How much charge puts AlH¹³⁺'s 4fφ level at −7.03125?

An electron in ℝ³ has H = −½Δ − λ(13/r_A + 1/r_B) in atomic units, with A and B fixed 0.4 apart. 4fφ is the lowest level with axial angular momentum 3. We enclose the coupling λ at which its energy is −7.03125.

Bounds are rounded outwards (lower ones down, upper ones up), and the denominator ⟨P·WP⟩ is rounded down. Gaps come from the printed bounds.

Put ξ = (r_A+r_B)/0.4, η = (r_B−r_A)/0.4 and ψ = (x+iy)³e^(−0.75ξ)P(ξ,η), with AB along z. Times 2r_Ar_B, the equation becomes LP = λWP, with W = 5.6ξ + 4.8η ≥ 0.8 and
LP = −(ξ²−1)(P_ξξ − 1.5P_ξ) − 8ξ(P_ξ − 0.75P) − (1−η²)(P_ηη − 0.5625P) + 8ηP_η.
L is symmetric for the weight [(ξ²−1)(1−η²)]³e^(−1.5ξ), under which ξ and η are independent, with ⟨ξ⟩ = 2147/435, ⟨ξ²⟩ = 35657/1305, ⟨η²⟩ = 1/9, ⟨η⁴⟩ = 1/33, ⟨η⁶⟩ = 5/429, ⟨η⁸⟩ = 7/1287 and ⟨η¹⁰⟩ = 7/2431.

λ is the lowest eigenvalue of this problem, and Temple's bound needs a floor ρ under the second. The values of 1/λ are the eigenvalues of the attraction relative to −½Δ + 7.03125. For one charge Z they are (4/15)Z times 1/4 (once), 1/5, 1/6, …, from hydrogen's levels at m = 3. By Weyl's inequality, the sum's second is at most A's second plus B's first. So 1/λ₂ ≤ (52/15)(1/5) + (4/15)(1/4), and ρ = 25/19 will do. Adding the two top ones already gives λ ≥ 15/14.

L acts as
L(1) = 0.5625 + 6ξ − 0.5625η²,
L(η) = 8.5625η + 6ξη − 0.5625η³,
L(η²) = −2 + 18.5625η² + 6ξη² − 0.5625η⁴,
L(η³) = −6η + 30.5625η³ + 6ξη³ − 0.5625η⁵,
so P = 14 + 9η + 3η² + η³ has LP = 1.875 + 84ξ + 71.0625η + 54ξη + 47.8125η² + 18ξη² + 25.5η³ + 6ξη³ − 1.6875η⁴ − 0.5625η⁵ and WP = 78.4ξ + 67.2η + 50.4ξη + 43.2η² + 16.8ξη² + 14.4η³ + 5.6ξη³ + 4.8η⁴.
Then ⟨P·LP⟩/⟨P·WP⟩ ≈ 6557.025/6093.674, the mean, is between 1.07603 and 1.07604, so λ ≤ 1.07604. The residual f = LP − 1.08WP is
1.875 − 0.672ξ − 1.5135η − 0.432ξη + 1.1565η² − 0.144ξη² + 9.948η³ − 0.048ξη³ − 6.8715η⁴ − 0.5625η⁵.
Averaged over η, f² is about 3.784 − 2.576ξ + 0.4957ξ², and its exact coefficients give ⟨f²⟩ ≤ 4.62. The variance is at most ⟨f²/W⟩/⟨P·WP⟩, and W ≥ 0.8 puts that under 4.62/(0.8×6093.674) ≤ 0.000948. Temple's bound, mean − variance/(ρ − mean), is λ ≥ 1.07603 − 0.000948/(25/19 − 1.07604) ≥ 1.0720.

Goerisch's device recovers what W ≥ 0.8 wastes: for any polynomial w, ⟨f²/W⟩ ≤ 2⟨fw⟩ − ⟨Ww²⟩ + ⟨(f−Ww)²⟩/0.8. From 5.78 at w = 0, the best w of degrees (0,1) in ξ and η gives 1.14 (λ ≥ 1.07524), (1,2) gives 0.648 (λ ≥ 1.07558), (1,4) gives 0.231 (λ ≥ 1.07587), (2,6) gives 0.158 (λ ≥ 1.07592) and (4,8) gives 0.135 (λ ≥ 1.07593).

At w = 0, dropping any term but the 14 from 14 + 9η + 3η² + η³ leaves [0.43, 1.09] without 9η, [1.017, 1.077] without 3η² and [1.0707, 1.0761] without η³.

Lehmann's method maximizes Temple's bound over all P of given degrees in ξ and η, still with ρ = 25/19. The small w has the same degrees as P, and the large w, which the gap refers to, one more in ξ and two more in η. Each row raises whichever degree turns out to help more.
degrees | λ ≥ (small w) | λ ≥ (large w) | λ ≤ | gap/λ | time
(0,0) | 0.479 | 1.054 | 1.090 | 3.3% | 2 ms
(0,1) | 1.0488 | 1.0743 | 1.0766 | 0.21% | 3 ms
(0,2) | 1.07474 | 1.07591 | 1.07605 | 0.013% | 6 ms
(1,2) | 1.075715 | 1.075978 | 1.076037 | 0.0055% | 10 ms
(1,3) | 1.075966 | 1.076012 | 1.076028 | 0.0015% | 20 ms
(2,3) | 1.0760071 | 1.0760226 | 1.0760273 | 0.00044% | 40 ms
(3,3) | 1.0760161 | 1.0760253 | 1.0760272 | 0.00018% | 70 ms
(4,3) | 1.07601847 | 1.07602612 | 1.07602710 | 9.1×10⁻⁵% | 0.1 s
(4,4) | 1.07602586 | 1.07602659 | 1.07602702 | 4.0×10⁻⁵% | 0.2 s

By scaling, charges 13 and 1 at the distance 0.4λ have the energy (−7.03125)/λ². By the virial theorem, distance times energy falls as they part, so AlH¹³⁺ at 0.4 has 4fφ above (−7.03125)/1.076026 ≥ −6.535.